Raising a lower bound a few operators at a time: 5 electrons in 5 orbitals of NiH(CH₃)⁺

NiH(CH₃)⁺, bent to 120°. Bond lengths in Å: Ni–H2 1.52. We keep 5 electrons in 5 atom-centred combinations of ROHF/def2-SVP orbitals of the quartet, and freeze the other 32. They are 1 = s(Ni), 2 = s(H2), 3 = d(Ni), 4 = d′(Ni), 5 = sp(C).

Let a_p and b_p remove an up and a down electron from orbital p, and E_pq = a_p†a_q + b_p†b_q. Then H = Σ h_pq E_pq + ½ Σ (pq|rs) (E_pq E_rs − δ_qr E_ps) is defined by these rounded integrals, with h_pq = h_qp and (pq|rs) = (qp|rs) = (rs|pq). Any others are set to zero. That can drop small repulsion integrals. With that and the rounding, this H is only a model of the active space. Energies are in millihartree.
h11 = −1903, h22 = −2008, h33 = −3088, h44 = −2969, h55 = −1890, h12 = −205, h13 = 2, h14 = 425, h15 = −159, h24 = −27, h25 = 23, h34 = 2, h35 = 3, h45 = −58
(11|11) = 333, (11|22) = 294, (11|33) = 455, (11|44) = 448, (11|55) = 274, (22|22) = 648, (22|33) = 338, (22|44) = 346, (22|55) = 214, (33|33) = 1042, (33|44) = 883, (33|55) = 363, (44|44) = 901, (44|55) = 354, (55|55) = 547
(12|12) = 15, (13|13) = 10, (14|14) = 63, (15|15) = 9, (24|24) = 7, (25|25) = 3, (34|34) = 41, (35|35) = 4, (45|45) = 5
(11|12) = 7, (11|14) = −50, (11|15) = 6, (11|24) = 8, (11|25) = −5, (11|45) = 4, (22|12) = 25, (22|14) = −30, (22|15) = −5, (22|24) = −24, (22|25) = 18, (33|12) = 5, (33|13) = −2, (33|14) = −174, (33|15) = 14, (33|24) = 39, (33|25) = −11, (33|45) = 20, (44|12) = 7, (44|14) = −184, (44|15) = 13, (44|24) = 37, (44|25) = −11, (44|45) = 20, (55|12) = −8, (55|14) = −36, (55|15) = 10, (55|24) = 9, (55|25) = 7, (55|45) = 2
(12|15) = −4, (13|34) = −11, (14|15) = −4, (14|24) = −10, (14|25) = 3, (14|45) = −4, (15|24) = 2, (23|34) = 4, (24|25) = −2, (34|35) = 2

E₀ is the lowest energy of this finite-basis H for N↑ = 4 up and N↓ = 1 down electrons. Write u_p = a_p†a_p and d_p = b_p†b_p for the occupations. ⟨H⟩ is linear in the moments, the expectation values of normal-ordered products, which make up the reduced density matrices (RDMs). As H is real, we can take the state to be real, so that a product and its adjoint have the same moment. Minimizing ⟨H⟩ over all values of the moments that meet a chosen set of necessary conditions is a semidefinite program, and gives a lower bound (the variational 2-RDM method, or bootstrap).

The N-representability conditions that we impose are:
- Sum rules: ⟨(N↑ − 4)X⟩ = ⟨(N↓ − 1)X⟩ = 0, where X is 1, a_p†a_q or b_p†b_q.
- Box bounds: a product of occupations has a moment between 0 and 1, and any other moment is within ±0.5.
- ⟨A†A⟩ ≥ 0 for each single operator A that is a product of one or two creators or annihilators.
- The square O†O has ⟨O†O⟩ ≥ 0 for every real combination O of the operators in a chosen basis, so that their moment matrix ⟨A†B⟩ is positive semidefinite. It has a block for each way of changing N↑ and N↓: a†a (with b†b and 1), a†b, b†a, aa, ba, bb, a†a†, a†b†, b†b†, a, b, a† and b†. Complete blocks give the P (pair), Q (hole pair) and G (particle–hole) conditions.

This H is small enough to diagonalize, so we do that first. To make a trial state, we take the main kets of the exact lowest state, and optimize and round their amplitudes. This trial state, which we don't normalize, gives an upper bound. In its kets, pq creates the singlet pair a_p†b_q† + a_q†b_p†, pp creates a_p†b_p†, and a lone p creates a_p†.
ψ = 200|22 3 4 5⟩ + 151|12 3 4 5⟩ + 84|11 3 4 5⟩ − 83|55 2 3 4⟩ + 69|22 1 3 4⟩ − 67|11 2 3 4⟩ − 55|15 2 3 4⟩ + 51|22 1 3 5⟩ − 43|11 2 3 5⟩ − 33|55 1 3 4⟩ + 21|55 1 2 3⟩ − 20|44 2 3 5⟩ − 18|14 2 3 5⟩ − 16|44 1 3 5⟩ + 6|34 1 2 5⟩ − 4|44 1 2 3⟩
Its energy is U ≈ −8346.054, and its correlation energy, counted from the determinant of its most occupied natural orbitals, is 12.5. The orbitals hold 0.74, 1.30, 1.00, 0.97 and 0.99 electrons. By the gap we mean U minus the lower bound, and by a gain or loss a rise or fall of the lower bound. We also solve with complete blocks beforehand, and use that bound and E₀ to judge our progress and decide when to stop.

We start with these operators in the basis:
Complete blocks: ba, bb, a†a†, b†b†
The bound is then −8751.

At each step we look for single operators or small groups that would rule out the current minimizer, and shortlist them, mainly by cheap estimates that use ψ. We try each candidate by solving again, and keep the one that raises the bound most per operator. Those that we show or work through are picked afterwards: the winner, and a sample that favours large gains and violations. Choices are made before rounding, and ties or very near ties are broken arbitrarily. Gains, losses and computed bounds follow from the rounded gaps, so a very small gain or loss shows as zero. Moments, matrix entries, weights and other diagnostics are each rounded from unrounded values, so they can disagree in the last digits, or show as zero when small. Numbers are computed in floating point unless they are called proved. Proved bounds are rounded outwards, and the windows between them come from the printed numbers, as do percentages. By the minimizer we mean the optimal moments, taken near their analytic centre if they aren't unique.

The dual solution is a certificate: it writes ⟨H⟩ as the bound plus nonnegative terms, such as weighted squares. A term's slack is its value in ψ, so the slacks add up to the gap and show where the bound, or ψ, falls short. In a tight certificate, an operator's square can therefore have a large weight only if the operator nearly annihilates ψ. A certificate's split into squares isn't unique, so squares that we quote in different places can come from different splits.

Step 1. The gap is 405. We try 12 candidates, and show 7.
Terms with most slack, taking at most one from each block: the square of b2a2 + 0.73 b2a1 + 0.46 b1a2 + 0.46 b1a1 + … with weight 70 has 149.
(a) The minimizer has ⟨a2†a4⟩ = −0.5 (0.09 in ψ; coefficient −54 in ⟨H⟩, counting every term with this moment) and ⟨a1†a4⟩ = −0.5 (−0.15 in ψ; coefficient 850 in ⟨H⟩). For A = a1†, B = a2†, C = a4† and D = a5†,
⟨A†A⟩ = 1 − ⟨u1⟩ = 0.35
⟨A†B⟩ = −⟨a1†a2⟩ = −0.5, ⟨B†B⟩ = 1 − ⟨u2⟩ = 0.17
⟨A†C⟩ = −⟨a1†a4⟩ = 0.5, ⟨B†C⟩ = −⟨a2†a4⟩ = 0.5, ⟨C†C⟩ = 1 − ⟨u4⟩ = 0.07
⟨A†D⟩ = −⟨a1†a5⟩ = −0.5, ⟨B†D⟩ = −⟨a2†a5⟩ = −0.35, ⟨C†D⟩ = −⟨a4†a5⟩ = 0.20, ⟨D†D⟩ = 1 − ⟨u5⟩ = 0.38
So O = A + B − C + 0.7D has ⟨O†O⟩ = −3.7, against 0.02 in ψ.
Adding a1†, a2†, a4† and a5† gains 199.
(b) The minimizer has ⟨a2†a4⟩ = −0.5 (0.09 in ψ; coefficient −54 in ⟨H⟩) and ⟨a1†a4⟩ = −0.5 (−0.15 in ψ; coefficient 850 in ⟨H⟩). For A = a2†b2†, B = a4†b2† and C = a1†b2†,
⟨A†A⟩ = 1 − ⟨u2⟩ − ⟨d2⟩ + ⟨u2d2⟩ = 0
⟨A†B⟩ = −⟨a2†a4⟩ + ⟨d2a2†a4⟩ = 0.53, ⟨B†B⟩ = 1 − ⟨u4⟩ − ⟨d2⟩ + ⟨u4d2⟩ = 0.07
⟨A†C⟩ = −⟨a1†a2⟩ + ⟨d2a1†a2⟩ = −0.53, ⟨B†C⟩ = −⟨a1†a4⟩ + ⟨d2a1†a4⟩ = 0.35, ⟨C†C⟩ = 1 − ⟨u1⟩ − ⟨d2⟩ + ⟨u1d2⟩ = 0.35
So O = A − 0.9B + 0.7C has ⟨O†O⟩ = −1.9, against less than 0.01 in ψ.
Adding a1†b2†, a2†b2† and a4†b2† gains 108.
Gains from other candidates: a1†a2, a4†a2 and u5 → 89; a1†a5, a2†a5, u4 and a4†a5 → 183; a1†a5, a2†a5 and a4†a5 → 135; a1†b4†, a2†b4† and a4†b4† → 72; a1†b4†, a2†b4†, a4†b4† and a5†b4† → 95.
We keep a1†, a2†, a4† and a5†. The operator a1† + 2.6 a5† puts an electron into the bonding combination of s(Ni) and sp(C), φ1 + 2.6φ5 (where φ_p is orbital p), which already holds 1.00 up electrons. So its square averages to only 0.033 in ψ, against 0.63 for a1† alone. The new certificate has a1† in the square of a1† + 0.77 a2† − 0.61 a4† + 0.46 a5†, with weight 122, and its cross terms with a1† supply −188 of the coefficient −410 of ⟨a1†a2⟩ in ⟨H⟩.

If a square averages to −v at the minimizer, forcing it up to zero should raise the bound by about kv²/2, where k is its stiffness. A new operator often gains more than that, since it allows other squares too. One extra solve gives the stiffness of every square: 1/k = gᵀ(∇²Φ)⁻¹g, where g is the gradient of that average with respect to the independent moments, and Φ = −μ Σ log det is the interior-point solver's barrier, summed over the blocks and scalar inequalities, at the central path's point with μ = gap/200. These estimates can be a poor guide, so we leave them out at steps where box bounds account for much of the gap.

Step 2. The gap is 206.2. We try 14 candidates, and show 11.
Terms with most slack: the square of b2a2 + 0.82 b1a1 + 0.56 b2a1 + 0.41 b1a2 + … with weight 41 has 70.
(a) The minimizer has ⟨a3†a4⟩ = −0.5 (0.00 in ψ; coefficient 4 in ⟨H⟩), ⟨u3⟩ = 0.98, ⟨u4⟩ = 0.89, ⟨d3⟩ = 0.02, ⟨u3d3⟩ = 0.01, ⟨u4d3⟩ = 0.02 and ⟨d3a3†a4⟩ = −0.01. For O = a3†b3† − 0.9 a4†b3†,
⟨O†O⟩ = [1 − ⟨u3⟩ − ⟨d3⟩ + ⟨u3d3⟩] + 0.81[1 − ⟨u4⟩ − ⟨d3⟩ + ⟨u4d3⟩] − 1.8[⟨d3a3†a4⟩ − ⟨a3†a4⟩] = 0.01 + 0.09 − 0.88 = −0.78, against 0.031 in ψ.
Adding a3†b3† and a4†b3† would give the enlarged matrix the lowest eigenvalue −0.44, whose eigenvector's square has stiffness 56, which suggests a gain of 5.4. They gain 1.2. The new minimizer satisfies this square mainly by moving ⟨a3†a4⟩ from −0.5 to −0.01.
(b) The minimizer has ⟨u3b1†b4⟩ = 0.32 (−0.04 in ψ; coefficient −348 in ⟨H⟩), ⟨u3d4⟩ = 0.28 (0.01 in ψ), ⟨d1⟩ = 0.38, ⟨d4⟩ = 0.28, ⟨u3d1⟩ = 0.38 and ⟨b1†b4⟩ = −0.04. For O = a3†b1 + a3†b4,
⟨O†O⟩ = [⟨d1⟩ − ⟨u3d1⟩] + [⟨d4⟩ − ⟨u3d4⟩] + 2[⟨b1†b4⟩ − ⟨u3b1†b4⟩] = 0.00 + 0.00 − 0.72 = −0.72, against 0 in ψ.
Adding a3†b1 and a3†b4 would give eigenvalue −0.36 and stiffness 1500, so we expect 97. They gain 31.6.
(c) The minimizer has ⟨u5b1†b4⟩ = −0.29 (−0.03 in ψ; coefficient −72 in ⟨H⟩), ⟨u5d4⟩ = 0.28 (0.01 in ψ) and ⟨u5d1⟩ = 0.32. For O = a5†b4 − 0.9 a5†b1,
⟨O†O⟩ = [⟨d4⟩ − ⟨u5d4⟩] + 0.81[⟨d1⟩ − ⟨u5d1⟩] − 1.8[⟨b1†b4⟩ − ⟨u5b1†b4⟩] = 0.00 + 0.05 − 0.45 = −0.40, against 0.032 in ψ.
Adding a5†b1 and a5†b4 would give eigenvalue −0.22 and stiffness 1900, so we expect 46. They gain 30.9.
Gains from other candidates: a3†a1 and a4†a1 → 1.1; a3†a1, a4†a1 and a5†a1 → 2.9; a3†a2 and a4†a2 → 1.1; a1†b4, a5†b2 and a5†b4 → 28.8; a2†b1 and a2†b4 → 30.0; a5†b2 and a5†b4 → 19.5; a3†b1† and a3†b4† → 28.1; a3† → 3.4.
We keep a3†b1 and a3†b4.

Step 3. The gap is 174.6. We try 32 candidates, and show 10.
(a) The minimizer has ⟨u5d4⟩ = 0.25 (0.01 in ψ), ⟨u3d4⟩ = 0.25 (0.01 in ψ), ⟨d4a3†a5⟩ = −0.12 (0.00 in ψ; coefficient 0 in ⟨H⟩) and ⟨d4⟩ = 0.25. For O = a3†b4 − a5†b4,
⟨O†O⟩ = [⟨d4⟩ − ⟨u3d4⟩] + [⟨d4⟩ − ⟨u5d4⟩] + 2⟨d4a3†a5⟩ = 0.00 + 0.00 − 0.24 = −0.24, against less than 0.001 in ψ.
Adding a5†b4 would give eigenvalue −0.13 and stiffness 85, so we expect 0.7. It gains 1.1. The new minimizer satisfies this square mainly by moving ⟨d4a3†a5⟩ from −0.12 to 0.
(b) The minimizer has ⟨d2a1†a2⟩ = −0.04 (0.23 in ψ; coefficient 50 in ⟨H⟩), ⟨u2d2⟩ = 0.06 (0.36 in ψ), ⟨u1⟩ = 0.50, ⟨u2⟩ = 0.81, ⟨d2⟩ = 0.25, ⟨u1d2⟩ = 0.19 and ⟨a1†a2⟩ = 0.30. For O = a2†b2† + 0.6 a1†b2†,
⟨O†O⟩ = [1 − ⟨u2⟩ − ⟨d2⟩ + ⟨u2d2⟩] + 0.36[1 − ⟨u1⟩ − ⟨d2⟩ + ⟨u1d2⟩] + 1.2[⟨d2a1†a2⟩ − ⟨a1†a2⟩] = 0.00 + 0.16 − 0.41 = −0.25, against 0.009 in ψ.
Adding a1†b2† and a2†b2† would give eigenvalue −0.19 and stiffness 1600, so we expect 29. They gain 32.6.
Gains from other candidates: a3†a2, a4†a2 and a5†a2 → 4.3; a1†b2 and a5†b2 → 17.7; a2†b4 → 0.7; a3†b2 → 14.1; a4†b3 → 1.1; a5†b1 → 1.3; a3†b5†, a4†b5† and a5†b5† → 6.9; a3† → 5.4.
We keep a1†b2† and a2†b2†. The operator a1†b2† + 1.7 a2†b2† puts an electron into the bonding combination of s(Ni) and s(H2), φ1 + 1.7φ2, which already holds 0.99 up electrons. So its square averages to only 0.021 in ψ, against 0.32 for a1†b2† alone. The new certificate has a1†b2† in the square of a2†b2† + 0.36 a1†b2†, with weight 329, and its cross terms with a1†b2† supply −236 of the coefficient −410 of ⟨a1†a2⟩ in ⟨H⟩.

Step 4. The gap is 142.0. We try 31 candidates, and show 10.
(a) The minimizer has ⟨u2b1†b2⟩ = −0.13 (0.34 in ψ; coefficient 50 in ⟨H⟩), ⟨u2d2⟩ = 0.09 (0.36 in ψ), ⟨u2⟩ = 0.82, ⟨d1⟩ = 0.33, ⟨d2⟩ = 0.21, ⟨u2d1⟩ = 0.28 and ⟨b1†b2⟩ = 0.17. For O = a2†b2† + 0.9 a2†b1†,
⟨O†O⟩ = [1 − ⟨u2⟩ − ⟨d2⟩ + ⟨u2d2⟩] + 0.81[1 − ⟨u2⟩ − ⟨d1⟩ + ⟨u2d1⟩] + 1.8[⟨u2b1†b2⟩ − ⟨b1†b2⟩] = 0.06 + 0.11 − 0.54 = −0.37, against 0.039 in ψ.
Adding a2†b1† would give eigenvalue −0.28 and stiffness 1300, so we expect 51. It gains 26.0.
(b) The minimizer has ⟨a3†b4†b1a5⟩ = 0.26 (0.00 in ψ; coefficient 0 in ⟨H⟩), ⟨u5d4⟩ = 0.27 (0.01 in ψ), ⟨d4⟩ = 0.27 and ⟨u3d1⟩ = 0.33. For O = a3†b1 + a5†b4,
⟨O†O⟩ = [⟨d1⟩ − ⟨u3d1⟩] + [⟨d4⟩ − ⟨u5d4⟩] − 2⟨a3†b4†b1a5⟩ = 0.00 + 0.00 − 0.52 = −0.52, against less than 0.001 in ψ.
Adding a5†b4 would give eigenvalue −0.34 and stiffness 53, so we expect 3.1. It gains 1.4. The new minimizer satisfies this square mainly by moving ⟨a3†b4†b1a5⟩ from 0.26 to 0.
(c) The minimizer has ⟨u3d4⟩ = 0.27 (0.01 in ψ), ⟨d4a1†a3⟩ = −0.14 (0.00 in ψ; coefficient 0 in ⟨H⟩) and ⟨u1d4⟩ = 0.09. For O = a3†b4 − 0.5 a1†b4,
⟨O†O⟩ = [⟨d4⟩ − ⟨u3d4⟩] + 0.25[⟨d4⟩ − ⟨u1d4⟩] + ⟨d4a1†a3⟩ = 0.000 + 0.045 − 0.140 = −0.095, against 0.001 in ψ.
Adding a1†b4 would give eigenvalue −0.11 and stiffness 190, so we expect 1.1. It gains 0.8.
Gains from other candidates: a3†b2 → 16.1; a4†b2 → 1.3; a4†b4 → 0.9; a5†b2 → 3.1; a5†b1† → 2.1; a5†b2† → 2.0; a3† → 5.4.
We keep a2†b1†, which puts a pair into s(Ni) and s(H2). To see why a2†b2† and a2†b1† go together, note that a2†b2†|11 3 4 5⟩ = −a2†b1†|12 3 4 5⟩. These kets have amplitudes 84 and 151 in ψ, so they cancel in a2†b2† + 0.56 a2†b1†. Its square averages to 0.013 in ψ, against 0.064 for a2†b2† alone. The new certificate has a2†b1† in the square of a2†b2† + 0.33 a1†b2† + 0.3 a2†b1†, with weight 320, and its cross terms with a2†b1† supply −195 of the coefficient −410 of ⟨b1†b2⟩ in ⟨H⟩.

Step 5. The gap is 116.0. We try 30 candidates, and show 9.
Terms with most slack: the square of b5a5 + 0.7 b4a5 + 0.66 b2a5 + 0.56 b1a4 + … with weight 31 has 32.
(a) The minimizer has ⟨u3d4⟩ = 0.26 (0.01 in ψ), ⟨a1†b4†b2a3⟩ = 0.13 (0.00 in ψ; coefficient 0 in ⟨H⟩), ⟨d2⟩ = 0.18 (0.53 in ψ), ⟨d4⟩ = 0.26 and ⟨u1d2⟩ = 0.07. For O = a3†b4 + 0.7 a1†b2,
⟨O†O⟩ = [⟨d4⟩ − ⟨u3d4⟩] + 0.49[⟨d2⟩ − ⟨u1d2⟩] − 1.4⟨a1†b4†b2a3⟩ = 0.000 + 0.054 − 0.182 = −0.128, against 0.15 in ψ.
Adding a1†b2 would give eigenvalue −0.10 and stiffness 280, so we expect 1.4. It gains 2.5.
(b) The minimizer has ⟨u4b1†b4⟩ = 0.21 (−0.04 in ψ; coefficient −368 in ⟨H⟩), ⟨b1†b4⟩ = −0.14 (−0.04 in ψ; coefficient 850 in ⟨H⟩), ⟨u4d4⟩ = 0.17 (0.01 in ψ), ⟨d1⟩ = 0.37 and ⟨u4d1⟩ = 0.37. For O = a4†b1 + 0.9 a4†b4,
⟨O†O⟩ = [⟨d1⟩ − ⟨u4d1⟩] + 0.81[⟨d4⟩ − ⟨u4d4⟩] + 1.8[⟨b1†b4⟩ − ⟨u4b1†b4⟩] = 0.00 + 0.07 − 0.63 = −0.56, against 0.022 in ψ.
Adding a4†b1 and a4†b4 would give eigenvalue −0.44 and stiffness 67, so we expect 6.5. They gain 33.0, and separately they gain 1.4 and 1.2.
Gains from other candidates: a1†b3 → 0.8; a2†b5 → 0.8; a1†b1† → 7.0; a2†b4† → 2.2; a3†b2† → 0.7; a4†b2† → 0.7; a3† → 5.8.
We keep a4†b1 and a4†b4.

Step 6. The gap is 83.0. We try 30 candidates, and show 9.
Slack in each block or other part of the certificate, leaving out any that rounds to zero: box bounds 2, single operators 14, a†b 4, ba 53, a†b† 1, a† 9.
Terms with most slack: the square of b4a1 + 0.79 b5a5 + 0.7 b1a4 + 0.69 b5a1 + … with weight 22 has 23; the square of a1† − 0.82 a4† + 0.73 a5† + 0.34 a2† with weight 114 has 8.
The off-diagonal moments that lower the minimizer's energy most, relative to ψ, are ⟨a1†a4⟩ = −0.23 (−0.15 in ψ; coefficient 850 in ⟨H⟩), ⟨b1†b4⟩ = −0.11 (−0.04 in ψ; coefficient 850 in ⟨H⟩), ⟨d4a1†a4⟩ = 0.07 (0.00 in ψ; coefficient −368 in ⟨H⟩) and ⟨a1†a5⟩ = 0.32 (0.24 in ψ; coefficient −318 in ⟨H⟩).
add | lowest eigenvector of the enlarged matrix | eigenvalue −v | eigenvector's square in ψ | k | kv²/2 | gain
a1†a4, a3†a4, a5†a4 | 0.7 a3†a4 − 0.6 a5†a4 − 0.4 a1†a4 | −0.60 | 0.019 | 36 | 6.5 | 3.5
a1†b1 | 0.6 a4†b4 + 0.5 a3†b1 − 0.5 a1†b1 + 0.5 a4†b1 + … | −0.073 | 0.028 | 1300 | 3.5 | 5.2
a1†b5 | 0.7 a1†b5 − 0.5 a4†b4 − 0.3 a3†b1 − 0.2 a4†b1 + … | −0.15 | 0.016 | 1000 | 11 | 12.7
a5†b2 | 0.7 a5†b2 − 0.6 a3†b1 + 0.3 a3†b4 − 0.2 a4†b4 + … | −0.26 | 0.017 | 110 | 3.7 | 4.0
a5†b5 | 0.6 a3†b1 − 0.6 a5†b5 − 0.4 a3†b4 − 0.3 a4†b1 + … | −0.14 | 0.003 | 110 | 1.1 | 2.2
a1†b1† | 0.6 a1†b1† + 0.5 a2†b1† + 0.4 a2†b2† + 0.3 a1†b2† | −0.13 | 0.014 | 410 | 3.5 | 6.5
a3†b5† | 0.7 a3†b5† + 0.6 a2†b2† + 0.3 a1†b2† + 0.2 a2†b1† | −0.19 | 0.016 | 68 | 1.2 | 1.1
a3†b5†, a5†b5† | 0.7 a3†b5† − 0.7 a5†b5† + 0.2 a2†b2† + 0.1 a1†b2† + … | −0.53 | 0.033 | 41 | 5.8 | 3.8
a3† | 0.7 a3† − 0.5 a5† − 0.4 a1† − 0.2 a2† + … | −0.65 | 0.004 | 30 | 6.3 | 3.6
We keep a1†b5, which moves an electron from sp(C) to s(Ni) and flips its spin. The new certificate has a1†b5 in the square of a1†b5 − 0.51 a4†b4 − 0.45 a4†b1 − 0.2 a3†b1 + …, with weight 92.

Step 7. The gap is 70.3. We try 29 candidates, and show 11.
(a) The minimizer has ⟨a3†a5⟩ = −0.5 (0.00 in ψ; coefficient 6 in ⟨H⟩). For A = a3†b5† and B = a5†b5†,
⟨A†A⟩ = 1 − ⟨u3⟩ − ⟨d5⟩ + ⟨u3d5⟩ = 0.00
⟨A†B⟩ = −⟨a3†a5⟩ + ⟨d5a3†a5⟩ = 0.48, ⟨B†B⟩ = 1 − ⟨u5⟩ − ⟨d5⟩ + ⟨u5d5⟩ = 0
So O = A − B has ⟨O†O⟩ = −1.0, against 0.07 in ψ.
Adding a3†b5† and a5†b5† would give eigenvalue −0.50 and stiffness 40, so we expect 5.0. They gain 2.5, and separately they gain 0.3 and 0.7.
(b) The minimizer has ⟨a3†b3†b1a4⟩ = 0.046 (0.00 in ψ; coefficient −22 in ⟨H⟩), ⟨d1⟩ = 0.30 (0.37 in ψ), ⟨d3⟩ = 0.01, ⟨u3d1⟩ = 0.30 and ⟨u4d3⟩ = 0.01. For O = a3†b1 + a4†b3,
⟨O†O⟩ = [⟨d1⟩ − ⟨u3d1⟩] + [⟨d3⟩ − ⟨u4d3⟩] − 2⟨a3†b3†b1a4⟩ = 0.000 + 0.000 − 0.092 = −0.092, against 0 in ψ.
Adding a4†b3 would give eigenvalue −0.053 and stiffness 520, so we expect 0.7. It gains 1.1.
(c) The minimizer has ⟨a3†a5⟩ = −0.5 (0.00 in ψ; coefficient 6 in ⟨H⟩), ⟨u3⟩ = 1.00 and ⟨u5⟩ = 0.81. For O = a3† − 0.8 a5†,
⟨O†O⟩ = [1 − ⟨u3⟩] + 0.64[1 − ⟨u5⟩] + 1.6⟨a3†a5⟩ = 0.00 + 0.12 − 0.80 = −0.68, against 0.060 in ψ.
Adding a3† would give eigenvalue −0.56 and stiffness 30, so we expect 4.7. It gains 2.2.
Gains from other candidates: a1†b2 → 2.8; a3†b2 → 3.3; a4†b2 → 0.8; a4†b5 → 13.0; a5†b1 → 2.1; a3†b2† → 0.5; a3†b4† → 0.5; a4†b1† → 1.5.
We keep a4†b5, which moves an electron from sp(C) to d′(Ni) and flips its spin.

Step 8. The gap is 57.3. We try 30 candidates, and show 12.
Slack by part: box bounds 1, single operators 10, a†b 8, ba 32, a†b† 1, a† 5.
Terms with most slack: the square of b2a1 + 0.83 b1a1 + 0.68 b2a4 − 0.67 b5a4 + … with weight 38 has 12; the square of a4†b1 + 0.74 a1†b5 + 0.68 a4†b5 − 0.23 a3†b1 + … with weight 71 has 8; the square of a4†b2 with weight 229 has 5.
(a) The minimizer has ⟨a2†b1†b5a4⟩ = 0.13 (0.01 in ψ; coefficient 4 in ⟨H⟩), ⟨d1⟩ = 0.30, ⟨d5⟩ = 0.14, ⟨u2d5⟩ = 0.14 and ⟨u4d1⟩ = 0.30. For O = a2†b5 + a4†b1,
⟨O†O⟩ = [⟨d5⟩ − ⟨u2d5⟩] + [⟨d1⟩ − ⟨u4d1⟩] − 2⟨a2†b1†b5a4⟩ = 0.00 + 0.00 − 0.26 = −0.26, against 0.001 in ψ.
Adding a2†b5 would give eigenvalue −0.20 and stiffness 410, so we expect 8.2. It gains 8.4.
(b) The minimizer has ⟨a3†a5⟩ = −0.5 (0.00 in ψ; coefficient 6 in ⟨H⟩), ⟨u3⟩ = 1.00 and ⟨u5⟩ = 0.86. For O = a3† − 0.9 a5†,
⟨O†O⟩ = [1 − ⟨u3⟩] + 0.81[1 − ⟨u5⟩] + 1.8⟨a3†a5⟩ = 0.00 + 0.11 − 0.90 = −0.79, against 0.076 in ψ.
Adding a3† would give eigenvalue −0.52 and stiffness 31, so we expect 4.2. It gains 2.5.
Gains from other candidates: a1†b1 → 7.7; a1†b2 → 7.1; a2†b2 → 2.7; a5†b1 → 1.6; a5†b2 → 2.6; a5†b5 → 1.3; a3†b2† → 0.3; a3†b5† and a5†b5† → 2.4; a4†b4† → 1.9; a4†b5† → 1.9.
We keep a2†b5, which moves an electron from sp(C) to s(H2) and flips its spin. Note that a2†b5|55 1 3 4⟩ = −a1†b5|55 2 3 4⟩. These kets have amplitudes −33 and −83 in ψ, so they cancel in a2†b5 + 0.4 a1†b5. Its square averages to less than 0.000001 in ψ, against 0.0083 for a2†b5 alone. The new certificate has a2†b5 in the square of a2†b5 + 0.26 a1†b5 + 0.08 a4†b5 + 0.07 a4†b1 + …, with weight 160.

Step 9. The gap is 48.9. We try 30 candidates, and show 11.
(a) The minimizer has ⟨a3†a5⟩ = −0.5 (0.00 in ψ; coefficient 6 in ⟨H⟩), ⟨u3⟩ = 1.00 and ⟨u5⟩ = 0.89. For O = a3† − 0.9 a5†,
⟨O†O⟩ = [1 − ⟨u3⟩] + 0.81[1 − ⟨u5⟩] + 1.8⟨a3†a5⟩ = 0.00 + 0.09 − 0.90 = −0.81, against 0.076 in ψ.
Adding a3† would give eigenvalue −0.51 and stiffness 34, so we expect 4.4. It gains 2.5.
(b) The minimizer has ⟨a1†b5†b2a4⟩ = −0.16 (−0.03 in ψ; coefficient 6 in ⟨H⟩) and ⟨a1†b4†b2a4⟩ = −0.19 (−0.02 in ψ; coefficient −20 in ⟨H⟩). For A = a4†b5, B = a1†b2 and C = a4†b4,
⟨A†A⟩ = ⟨d5⟩ − ⟨u4d5⟩ = 0.00
⟨A†B⟩ = −⟨a1†b5†b2a4⟩ = 0.16, ⟨B†B⟩ = ⟨d2⟩ − ⟨u1d2⟩ = 0.21
⟨A†C⟩ = ⟨b4†b5⟩ − ⟨u4b4†b5⟩ = 0.01, ⟨B†C⟩ = −⟨a1†b4†b2a4⟩ = 0.19, ⟨C†C⟩ = ⟨d4⟩ − ⟨u4d4⟩ = 0.09
So O = A − 0.9B + 0.7C has ⟨O†O⟩ = −0.30, against 0.17 in ψ.
Adding a1†b2 would give eigenvalue −0.16 and stiffness 400, so we expect 5.1. It gains 7.3.
Gains from other candidates: a3†a2 and a5†a2 → 2.2; a3†a4 and a5†a4 → 2.2; a1†b1 → 4.6; a1†b3 → 1.4; a4†b3 → 1.4; a5†b2 → 2.5; a1†b1† → 5.8; a1†b4† → 0.5; a4†b4† → 0.7.
We keep a1†b2, which moves an electron from s(H2) to s(Ni) and flips its spin. The operator a1†b2 − 2.6 a1†b5 takes an electron from the combination of orbitals φ2 − 2.6φ5, which holds only 0.010 down electrons. So its square averages to only 0.0019 in ψ, against 0.30 for a1†b2 alone. The new certificate has a1†b2 in the square of a1†b5 − 0.69 a1†b2 + 0.65 a4†b1 + 0.58 a4†b4 + …, with weight 49.

Step 10. The gap is 41.6. We try 30 candidates, and show 9.
Terms with most slack: the square of b2a1 − 0.5 b2a2 + 0.45 b2a4 + 0.41 b5a5 + … with weight 48 has 12; the square of a4†b2 with weight 289 has 6.
(a) The minimizer has ⟨u4a3†a5⟩ = −0.5 (0.00 in ψ; coefficient 0 in ⟨H⟩), ⟨u4⟩ = 0.91, ⟨u3u4⟩ = 0.91 and ⟨u4u5⟩ = 0.81. For O = a3†a4 − 0.9 a5†a4,
⟨O†O⟩ = [⟨u4⟩ − ⟨u3u4⟩] + 0.81[⟨u4⟩ − ⟨u4u5⟩] + 1.8⟨u4a3†a5⟩ = 0.00 + 0.08 − 0.90 = −0.82, against 0.076 in ψ.
Adding a3†a4 and a5†a4 would give eigenvalue −0.45 and stiffness 33, so we expect 3.3. They gain 2.0.
(b) The minimizer has ⟨d2a1†a4⟩ = −0.26 (−0.08 in ψ; coefficient −60 in ⟨H⟩), ⟨d2⟩ = 0.48 (0.53 in ψ), ⟨u1d2⟩ = 0.25 and ⟨u4d2⟩ = 0.48. For O = a4†b2 − 0.7 a1†b2,
⟨O†O⟩ = [⟨d2⟩ − ⟨u4d2⟩] + 0.49[⟨d2⟩ − ⟨u1d2⟩] + 1.4⟨d2a1†a4⟩ = 0.00 + 0.11 − 0.36 = −0.25, against 0.060 in ψ.
Adding a4†b2 would give eigenvalue −0.19 and stiffness 740, so we expect 13. It gains 16.7.
(c) The minimizer has ⟨a3†a5⟩ = −0.5 (0.00 in ψ; coefficient 6 in ⟨H⟩), ⟨u3⟩ = 1.00 and ⟨u5⟩ = 0.90. For O = a3† − 0.9 a5†,
⟨O†O⟩ = [1 − ⟨u3⟩] + 0.81[1 − ⟨u5⟩] + 1.8⟨a3†a5⟩ = 0.00 + 0.08 − 0.90 = −0.82, against 0.076 in ψ.
Adding a3† would give eigenvalue −0.52 and stiffness 29, so we expect 3.9. It gains 2.3.
Gains from other candidates: a2†b1 → 1.4; a3†b2 → 7.8; a5†b2 → 2.3; a5†b5 → 2.4; a2†b4† → 5.4; a3†b3† and a5†b3† → 2.6.
We keep a4†b2, which moves an electron from s(H2) to d′(Ni) and flips its spin. Note that a4†b2|22 1 3 5⟩ = a1†b2|22 3 4 5⟩. These kets have amplitudes 51 and 200 in ψ, so they cancel in a4†b2 − 0.26 a1†b2. Its square averages to 0.00001 in ψ, against 0.020 for a4†b2 alone. The new certificate has a4†b2 in the square of a4†b2 − 0.19 a1†b2 − 0.15 a4†b1 + 0.06 a4†b5 + …, with weight 343, and its cross terms with a4†b2 supply −105 of the coefficient −410 of ⟨b1†b2⟩ in ⟨H⟩.

Step 11. The gap is 24.89. We try 31 candidates.
Terms with most slack: the square of b1a1 + 0.75 b1a4 + 0.44 b4a4 + 0.43 b5a5 + … with weight 76 has 10.
Off the diagonal, the energy is lowered most by ⟨a1†b4†b1a4⟩ = −0.09 (−0.02 in ψ; coefficient 126 in ⟨H⟩), ⟨u3b1†b4⟩ = −0.017 (−0.037 in ψ; coefficient −348 in ⟨H⟩), ⟨u2b1†b4⟩ = 0.08 (−0.03 in ψ; coefficient −60 in ⟨H⟩) and ⟨u4b1†b4⟩ = −0.023 (−0.041 in ψ; coefficient −368 in ⟨H⟩).
As a check, we then solve for each operator not yet in block a†b, with these gains: a1†b1 → 6.97; a1†b3 → 0.54; a1†b4 → 4.20; a2†b1 → 2.16; a2†b2 → 3.04; a2†b3 → 0.37; a2†b4 → 3.08; a3†b2 → 5.10; a3†b3 → 1.34; a3†b5 → 2.72; a4†b3 → 0.53; a5†b1 → 3.19; a5†b2 → 4.39; a5†b3 → 0.29; a5†b4 → 0.64; a5†b5 → 4.87.
And for each not yet in block a†b†: a1†b1† → 0.62; a1†b3† → 0.00; a1†b4† → 1.01; a1†b5† → 0.04; a2†b3† → 0.03; a2†b4† → 4.51; a2†b5† → 0.00; a3†b1† → 0.37; a3†b2† → 0.28; a3†b3† → 0.13; a3†b4† → 0.01; a3†b5† → 0.20; a4†b1† → 1.73; a4†b2† → 3.26; a4†b3† → 0.00; a4†b4† → 1.11; a4†b5† → 0.00; a5†b1† → 0.00; a5†b2† → 0.40; a5†b3† → 0.00; a5†b4† → 0.00; a5†b5† → 0.77.
And for each not yet in block a†: a3† → 2.56.
The best of these is also the best of our candidates. We keep a1†b1, which flips the spin in s(Ni). The operator a1†b1 − 2.1 a1†b5 takes an electron from the combination of orbitals φ1 − 2.1φ5, which holds only 0.004 down electrons. So its square averages to only 0.0014 in ψ, against 0.27 for a1†b1 alone. The new certificate has a1†b1 in the square of a4†b1 − 0.96 a1†b1 + 0.65 a1†b5 + 0.57 a4†b4 + …, with weight 71, and its cross terms with a1†b1 supply −88 of the coefficient −318 of ⟨b1†b5⟩ in ⟨H⟩.

In tables, O combines the new operators, and perhaps some already in the basis, so that its square has a negative average at the minimizer.

Steps 12 to 21, showing only what we keep:
step | gap | add | O | ⟨O†O⟩ | in ψ | gain
12 | 17.92 | a2†b4† | a2†b2† + 0.6 a2†b1† − 0.6 a2†b4† | −0.13 | 0.070 | 4.07
13 | 13.85 | a5†b2 | a3†b1 − a5†b2 | −0.38 | 0.036 | 3.72
14 | 10.13 | a5†b1 | a3†b1 − 0.9 a5†b1 | −0.15 | 0.028 | 2.55
15 | 7.58 | a3†b3 | a3†b3 + a4†b2 − 0.4 a1†b2 | −0.20 | 0.004 | 2.05
16 | 5.53 | a1†b4 | a1†b4 − a4†b2 + 0.4 a1†b2 | −0.067 | 0.0006 | 1.52
17 | 4.01 | a3†b2 | a3†b2 − 0.9 a5†b2 | −0.18 | 0.029 | 1.65
18 | 2.363 | a3†b5 | a3†b5 − 0.7 a4†b2 − 0.7 a5†b2 | −0.081 | 0.0012 | 0.705
19 | 1.658 | a4†b3 | a4†b3 − 0.7 a4†b2 − 0.7 a5†b2 | −0.095 | 0.0012 | 0.369
20 | 1.289 | a2†b1 | a2†b1 + a4†b4 − 0.9 a5†b1 | −0.025 | 0.0010 | 0.394
21 | 0.895 | a5†b4 | a3†b2 + a5†b4 | −0.033 | 0.0001 | 0.257

With 27 operators added, the bound is −8346.692 and the gap is 0.638. We stop here to keep the program small.

To judge what completing one block would gain, we can add up kv²/2 over the negative eigenvectors that it would have at the last minimizer:
block | lowest eigenvalue | Σ kv²/2 | gain
a†a | −0.089 | 0.33 | 0.628
a†b | −0.075 | 0.082 | 0.628
b†a | 0.0011 | 0 | 0.000
aa | 0.0023 | 0 | 0.000
a†b† | −0.072 | 0.52 | 0.628
Completing every block, which gives all of P, Q and G, would leave a gap of 0.010. Adding the T1 and T2 conditions as well, ⟨O†O + OO†⟩ ≥ 0 for every cubic O, would leave 0.010.

To see which of the first 18 choices still matter, we take each out of the final basis in turn:
operators | gain when added | loss if removed now
a1†, a2†, a4†, a5† | 199 | 7.68
a3†b1, a3†b4 | 31.6 | 5.38
a1†b2†, a2†b2† | 32.6 | 2.59
a2†b1† | 26.0 | 0.048
a4†b1, a4†b4 | 33.0 | 16.91
a1†b5 | 12.7 | 1.298
a4†b5 | 13.0 | 5.51
a2†b5 | 8.4 | 0.591
a1†b2 | 7.3 | 4.38
a4†b2 | 16.7 | 9.23
a1†b1 | 6.97 | 1.922
a2†b4† | 4.07 | 0.249
a5†b2 | 3.72 | 3.05
a5†b1 | 2.55 | 1.570
a3†b3 | 2.05 | 1.465
a1†b4 | 1.52 | 0.653
a3†b2 | 1.65 | 1.300
a3†b5 | 0.705 | 0.324

The sum-of-squares certificate for the conditions that we chose, rounded to rational numbers and verified in exact arithmetic, proves E₀ ≥ −8346.692. These are some of its main squares:
weight | operator | slack
410 | a4†b2 − 0.28 a1†b2 + 0.09 a5†b2 − 0.04 a4†b4 + … | 0.001
329 | a2†b2† + 0.4 a1†b2† + 0.05 a2†b1† − 0.04 a2†b4† | 0.04
280 | b2a1 − 0.6 b1a1 − 0.53 b2a2 − 0.26 b2a5 + … | 0.09
220 | b5a1 − 0.49 b5a5 − 0.41 b5a2 − 0.4 b1a1 + … | 0.01
122 | b1a1 − 0.34 b1a5 − 0.32 b2a2 + 0.22 b1a4 + … | 0.02
22 | a1† − 0.91 a4† + 0.82 a2† + 0.78 a5† | 0.27

With the trial state, we have proved −8346.692 ≤ E₀ ≤ −8346.054, a window of 0.638, or 5.1% of ψ's correlation energy. Our earlier diagonalization gave E₀ ≈ −8346.064, so the lower bound is off by 0.628 and the upper by 0.010.